Ground-state bootstrap of two coupled Kerr oscillators with one-photon driving

Bosonic modes a and b have, with no cut-off on the number of quanta,
  H = a†²a² + a†a + (a† + a) + b†²b² + b†b + (b† + b) − (a†b† + ab) + 2(a†²b + b†a²).
Bound its lowest eigenvalue E₀ on both sides.

Bounds, including derived ones, are rounded outwards (lower ones down, upper ones up). Widths and growth factors come from the printed numbers, and keep two significant digits.

Means are taken in a ground state, averaged over complex conjugation, so they are real. The equations of motion are
  [a, H] = 2a†a² + 4a†b + a − b† + 1
  [b, H] = 2b†b² + 2a² − a† + b + 1
Stationarity, ⟨[O, H]⟩ = 0, gives
  O = a: 2⟨a†a²⟩ + 4⟨b†a⟩ + ⟨a⟩ − ⟨b⟩ + 1 = 0
  O = b: 2⟨b†b²⟩ + 2⟨a²⟩ − ⟨a⟩ + ⟨b⟩ + 1 = 0
  O = a²: 4⟨a†a³⟩ + 8⟨a†ab⟩ + 4⟨a²⟩ − 2⟨b†a⟩ + 2⟨a⟩ + 4⟨b⟩ = 0
  O = a†b: −2⟨a†b†a²⟩ + 2⟨b†²ab⟩ + 2⟨a†a²⟩ − 4⟨b†ab⟩ − ⟨a²⟩ + ⟨b²⟩ + ⟨a⟩ − ⟨b⟩ = 0
  O = ab: 2⟨a†a²b⟩ + 2⟨b†ab²⟩ + 2⟨a³⟩ + 4⟨b†²a⟩ − ⟨a†a⟩ + 2⟨ab⟩ − ⟨b†b⟩ + ⟨a⟩ + ⟨b⟩ − 1 = 0
No operator lowers the ground energy, so ⟨O†[H, O]⟩ ≥ 0:
  O = a: −2⟨a†²a²⟩ − 4⟨b†a²⟩ − ⟨a†a⟩ + ⟨ab⟩ − ⟨a⟩ ≥ 0
  O = a†: 2⟨a†²a²⟩ + 4⟨b†a²⟩ + 5⟨a†a⟩ − ⟨ab⟩ + ⟨a⟩ + 1 ≥ 0
  O = b: −2⟨b†²b²⟩ − 2⟨b†a²⟩ + ⟨ab⟩ − ⟨b†b⟩ − ⟨b⟩ ≥ 0
  O = b†: 2⟨b†²b²⟩ + 2⟨b†a²⟩ − ⟨ab⟩ + 5⟨b†b⟩ + ⟨b⟩ + 1 ≥ 0
  O = a†a: −8⟨b†a²⟩ + ⟨ab⟩ − ⟨a⟩ ≥ 0
  O = a†b: 2⟨a†²b†a²b⟩ − 2⟨a†b†²ab²⟩ − 2⟨a†b†a³⟩ + 4⟨b†²a²b⟩ + ⟨a†a²b⟩ + 4⟨a†b†ab⟩ − ⟨b†ab²⟩ − 2⟨b†²b²⟩ − 2⟨b†a²⟩ − ⟨a†ab⟩ + ⟨b†ab⟩ + 2⟨ab⟩ − ⟨b⟩ ≥ 0

By themselves, squares O†O with O above degree 2 add nothing, since their leading terms can't cancel. They count in the rows that impose both ⟨O†O⟩ ≥ 0 and ⟨O†[H, O]⟩ ≥ 0. The table has the least and greatest ⟨H⟩ that the constraints allow, for all O up to a degree, from exactly checked semidefinite duals. The width between them is relative to 0.717, the best upper bound's gain over the best coherent state, whose energy is about −10.476.

constraints | free moments | lower | upper | width | seconds
squares only | 37 | −11.1968 | none | — | 0.05
both, degree 2 | 55 | −11.1968 | 0.550 | 16 | 0.2
both, degree 3 | 126 | −11.1927083 | −1.413 | 14 | 2
both, degree 4 | 236 | −11.192704136 | −11.144 | 0.068 | 29

A trial state with 30 oscillator states a mode gives E₀ ≤ −11.192704133. With constraints left out at degree 3, each bound's distance from the opposite end of the best interval, [−11.192704136, −11.192704133], grows by the factor in brackets:

restriction | lower | upper
O above degree 2 only annihilates | −11.1943 (×380) | −0.270 (×1.1)
O above degree 2 has at most one creation operator | −11.19303 (×78) | −1.003 (×1.0)
no O above degree 2 mixes modes | −11.19302 (×76) | −0.183 (×1.1)
⟨O†[H, O]⟩ ≥ 0 only to degree 2, stationarity kept | −11.192741 (×8.8) | −1.175 (×1.0)
⟨O†O⟩ only to degree 2 | −11.1945 (×430) | −0.449 (×1.1)

With ⟨H⟩ at most the trial state's energy, the constraints bound other means, beside uncertified values.

mean of | certified at degree 3 | an optimum with squares only
a†a | [3.51479, 3.51483] | 3.51
b†b | [2.74697, 2.74699] | 2.75
a†²a² | [12.07829, 12.07842] | 12.08
a† + a | [−3.74562, −3.74558] | −3.74
a†² + a² | [6.92044, 6.92050] | 6.91
a†b + b†a | [6.13275, 6.13283] | 6.12
a†b† + ab | [5.94850, 5.94854] | 5.95
a†b†ab | [9.35834, 9.35842] | 9.36

The best coherent state, rounded to a = −1.8 and b = −1.6, gives E₀ ≤ −10.444. The ratio ⟨a†²a²⟩/⟨a†a⟩² is in [0.9776, 0.9778], so the number distribution is narrower than Poisson's. The variance of a + a† is in [0.9203, 0.9208], below the vacuum's 1. The covariance of a†a and b†b is negative, in [−0.29687, −0.29660].